Four strictly correlated electrons in a row of two Gaussian dots

On a continuous line, the density ρ is a sum of normalized peaks, with weights 1.5 for exp(−0.25x²) and 2.5 for exp(−(x − 3)²). Pairs at distance d repel with w = 1/d. V is the least mean repulsion of any plan, a joint distribution of the four positions with density ρ.

Bounds on the repulsion are rounded outwards (lower ones down, upper ones up), but the terms of a sum to the nearest. Gaps come from the printed numbers.

Let N(x) be the mean number to the left of x. For falling, convex w, Seidl's plan is optimal (Colombo, De Pascale and Di Marino): draw t uniformly from (0, 1), and put the electrons where N(x) = t, t + 1, t + 2 and t + 3. It keeps the count in every interval as steady as whole numbers allow. Here the electrons' territories meet at x = 0.61, 2.46 and 3.19.

To bound its energy, cut t into K equal slices. Since w is convex, a pair's mean repulsion in a slice is at least w at its mean distance (Jensen), and at most the chord of w there, drawn across all distances that the positions' ranges allow (w at the least, if they are unbounded). For K = 5, with the chords from unrounded positions:
t | ranges of the positions | mean positions | repulsion ≥ | ≤
0 to 0.2 | −∞ to −1.57, 0.61 to 1.15, 2.46 to 2.63, 3.19 to 3.34 | −2.283, 0.874, 2.547, 3.266 | 0.317 + 0.207 + 0.180 + 0.598 + 0.418 + 1.391 ≥ 3.11 | 3.44
0.2 to 0.4 | −1.57 to −0.88, 1.15 to 1.68, 2.63 to 2.77, 3.34 to 3.51 | −1.202, 1.427, 2.702, 3.423 | 0.380 + 0.256 + 0.216 + 0.784 + 0.501 + 1.387 ≥ 3.52 | 3.70
0.4 to 0.6 | −0.88 to −0.36, 1.68 to 2.03, 2.77 to 2.91, 3.51 to 3.71 | −0.613, 1.867, 2.845, 3.605 | 0.403 + 0.289 + 0.237 + 1.022 + 0.575 + 1.316 ≥ 3.84 | 4.02
0.6 to 0.8 | −0.36 to 0.12, 2.03 to 2.27, 2.91 to 3.05, 3.71 to 4.00 | −0.119, 2.159, 2.983, 3.844 | 0.439 + 0.322 + 0.252 + 1.214 + 0.593 + 1.161 ≥ 3.98 | 4.16
0.8 to 1 | 0.12 to 0.61, 2.27 to 2.46, 3.05 to 3.19, 4.00 to ∞ | 0.36, 2.37, 3.12, 4.32 | 0.498 + 0.362 + 0.253 + 1.333 + 0.513 + 0.833 ≥ 3.79 | 4.47

Averaging over the slices, with the last upper bound standing for V in gap/V:
K | V ≥ | V ≤ | gap/V | time
1 | 3.49 | no bound | – | <0.01 s
2 | 3.60 | 5.65 | 56% | 0.01 s
5 | 3.648 | 3.958 | 8.5% | 0.02 s
20 | 3.6629 | 3.6888 | 0.71% | 0.08 s
100 | 3.66443 | 3.66657 | 0.058% | 0.4 s
500 | 3.664565 | 3.664808 | 0.0066% | 2 s

The dual certificate is the Kantorovich potential u, whose slope at x is the leftward force from the other electrons when one is at x. With u(−∞) = 0, uncertified and from unrounded positions:
x | ρ | N(x) | the others | u′ | u
−3 | 0.045 | 0.025 | 0.7, 2.5, 3.2 | 0.13 | 0.62
−2.5 | 0.089 | 0.058 | 0.8, 2.5, 3.2 | 0.16 | 0.69
−2 | 0.16 | 0.118 | 0.9, 2.6, 3.3 | 0.20 | 0.79
−1.5 | 0.24 | 0.217 | 1.2, 2.6, 3.4 | 0.24 | 0.90
−1 | 0.33 | 0.360 | 1.6, 2.7, 3.5 | 0.27 | 1.02
−0.5 | 0.40 | 0.543 | 1.9, 2.9, 3.6 | 0.31 | 1.17
0 | 0.42 | 0.750 | 2.2, 3.0, 3.9 | 0.38 | 1.34
0.5 | 0.40 | 0.958 | 2.4, 3.2, 4.5 | 0.47 | 1.55
1 | 0.36 | 1.146 | −1.8, 2.6, 3.3 | 0.46 | 1.76
1.5 | 0.39 | 1.326 | −1.1, 2.7, 3.4 | 0.79 | 2.07
2 | 0.67 | 1.579 | −0.4, 2.9, 3.7 | 1.42 | 2.60
2.5 | 1.2 | 2.042 | −2.7, 0.7, 3.2 | 1.57 | 3.44
3 | 1.5 | 2.725 | −0.1, 2.2, 3.9 | −0.32 | 3.90
3.5 | 1.1 | 3.391 | −0.9, 1.7, 2.8 | −2.21 | 3.04
4 | 0.53 | 3.800 | 0.1, 2.3, 3.1 | −1.51 | 2.08
4.5 | 0.15 | 3.957 | 0.5, 2.4, 3.2 | −0.85 | 1.51

Moving the peaks, with their shapes fixed (K = 200):
centres | V ≥ | V ≤
0, 1.5 | 4.9845 | 4.9858
0, 2.25 | 4.25158 | 4.25254
0, 4.5 | 3.02522 | 3.02597
0, 6 | 2.76141 | 2.76216